Low levels of a sum of two powers, bounded by tangent power laws

In the continuum in three dimensions, H = −∇² + V(r) (ħ = 1, mass ½), with V(r) = r² + r^(3/2). A level (n,ℓ) has n radial nodes and angular momentum ℓ. Bound (0,0), (0,1), (0,2), (1,1), (0,3), (2,0), (1,2), (1,3) and (3,0), with errors relative to each level's kinetic energy.

Bounds are rounded outwards (lower ones down, upper ones up). Errors and gaps come from the printed numbers.

Here V′ = 1.5√r + 2r is positive, and V″ = 0.75/√r + 2. If V is a convex function of h(r), each tangent c + a h lies below V and bounds every level from below, by min–max. Concavity gives upper bounds. Any contact radius t is valid. The tables round the best t, and give the tangent's a and c, the level in the potential a h, and the bound that results. Errors are measured from the middle of the node count's intervals, in the last table.

For h = −1/r, rV″ + 2V′ = 3.75√r + 6r is positive, so V is convex in h. Then a = 1.5t^(5/2) + 2t³ and c = 2.5t^(3/2) + 3t². The Coulomb levels give E ≥ c − 0.25a²/N², with N = n + ℓ + 1. This is best where t³V′ = 1.5t^(7/2) + 2t⁴ equals 2N².
level | N | t | a | c | level of a h | lower | error
(0,0) | 1 | 0.86 | 2.301 | 4.213 | −1.324 | 2.88 | 65%
(0,1) | 2 | 1.24 | 6.38155 | 8.0648 | −2.5453 | 5.51 | 39%
(0,2) | 3 | 1.54 | 11.719 | 11.893 | −3.815 | 8.07 | 28%
(1,1) | 3 | 1.54 | 11.719 | 11.893 | −3.815 | 8.07 | 65%
(0,3) | 4 | 1.79 | 17.901 | 15.599 | −5.007 | 10.59 | 21%
(2,0) | 3 | 1.54 | 11.719 | 11.893 | −3.815 | 8.07 | 90%
(1,2) | 4 | 1.79 | 17.901 | 15.599 | −5.007 | 10.59 | 53%
(1,3) | 5 | 2 | 24.485 | 19.071 | −5.995 | 13.07 | 45%
(3,0) | 4 | 1.79 | 17.901 | 15.599 | −5.007 | 10.59 | 93%

For h = r², rV″ − V′ = −0.75√r is negative, so V is concave in h. Then a = 0.75/√t + 1 and c = 0.25t^(3/2). The oscillator gives E ≤ c + M√a, with M = 4n + 2ℓ + 3. This is best where t³V′ = 1.5t^(7/2) + 2t⁴ equals 0.5M².
level | M | t | a | c | level of a h | upper | error
(0,0) | 3 | 1.07 | 1.72505 | 0.2767 | 3.9402 | 4.217 | 3.3%
(0,1) | 5 | 1.4 | 1.63387 | 0.4141 | 6.3911 | 6.806 | 1.9%
(0,2) | 7 | 1.67 | 1.58037 | 0.5395 | 8.7999 | 9.340 | 1.3%
(1,1) | 9 | 1.9 | 1.5441 | 0.655 | 11.184 | 11.84 | 2.6%
(0,3) | 9 | 1.9 | 1.54411 | 0.6547 | 11.1836 | 11.839 | 0.98%
(2,0) | 11 | 2.1 | 1.5175 | 0.761 | 13.551 | 14.32 | 3.0%
(1,2) | 11 | 2.1 | 1.5175 | 0.761 | 13.551 | 14.32 | 2.2%
(1,3) | 13 | 2.3 | 1.49454 | 0.872 | 15.893 | 16.77 | 1.8%
(3,0) | 15 | 2.5 | 1.4743 | 0.988 | 18.213 | 19.21 | 2.9%

For h = r^(3/2), rV″ − V′/2 = r is positive, so V is convex in h. Then a = 1 + 4√t/3 and c = −t²/3. By scaling, E ≥ c + ε a^(4/7), where ε is a node-count bound for −∇² + r^(3/2).
level | ε | t | a | c | level of a h | lower | error
(0,0) | 2.708 | 1.05 | 2.36626 | −0.3675 | 4.4299 | 4.062 | 4.7%
(0,1) | 4.2508 | 1.38 | 2.56631 | −0.6348 | 7.2839 | 6.649 | 3.1%
(0,2) | 5.7051 | 1.65 | 2.7127 | −0.908 | 10.091 | 9.18 | 2.4%
(1,1) | 6.966 | 1.87 | 2.8233 | −1.166 | 12.605 | 11.43 | 4.8%
(0,3) | 7.1 | 1.89 | 2.8330 | −1.191 | 12.873 | 11.68 | 1.9%
(2,0) | 8.2268 | 2.1 | 2.9322 | −1.470 | 15.212 | 13.74 | 5.6%
(1,2) | 8.3107 | 2.1 | 2.9322 | −1.470 | 15.368 | 13.89 | 4.2%
(1,3) | 9.6236 | 2.3 | 3.0221 | −1.763 | 18.105 | 16.34 | 3.6%
(3,0) | 10.731 | 2.4 | 3.0656 | −1.920 | 20.354 | 18.43 | 5.8%

A validated node count gives the true levels. They are shown with the gap between the best bounds above, the uncertified kinetic energy and mean radius, and the local power 1 + rV″/V′ there:
level | E between | envelope gap | ⟨T⟩ | ⟨r⟩ | power
(0,0) | 4.1533 and 4.1534 | 7.9% | 1.95 | 0.989 | 1.79
(0,1) | 6.7458 and 6.7459 | 5.0% | 3.17 | 1.33 | 1.80
(0,2) | 9.2832 and 9.2833 | 3.7% | 4.38 | 1.61 | 1.81
(1,1) | 11.6979 and 11.6980 | 7.4% | 5.54 | 1.76 | 1.82
(0,3) | 11.7846 and 11.7847 | 2.9% | 5.57 | 1.85 | 1.82
(2,0) | 14.1160 and 14.1161 | 8.7% | 6.70 | 1.92 | 1.82
(1,2) | 14.1712 and 14.1713 | 6.4% | 6.72 | 1.98 | 1.83
(1,3) | 16.625 and 16.626 | 5.4% | 7.89 | 2.18 | 1.83
(3,0) | 18.951 and 18.952 | 8.7% | 9.01 | 2.26 | 1.83

Of the eight steps between these levels in order of energy, the envelopes prove (0,0) < (0,1), (0,1) < (0,2), (0,2) < (1,1), (0,3) < (2,0), (1,2) < (1,3) and (1,3) < (3,0). Convexity in −1/r itself (Baumgartner–Grosse–Martin) puts (1,1) above (0,2), (2,0) above (1,1) and (1,2) above (0,3), in fact by 2.4, 2.4 and 2.4. Concavity in r² puts (1,1) below (0,3) and (2,0) below (1,2), in fact by 0.087 and 0.055.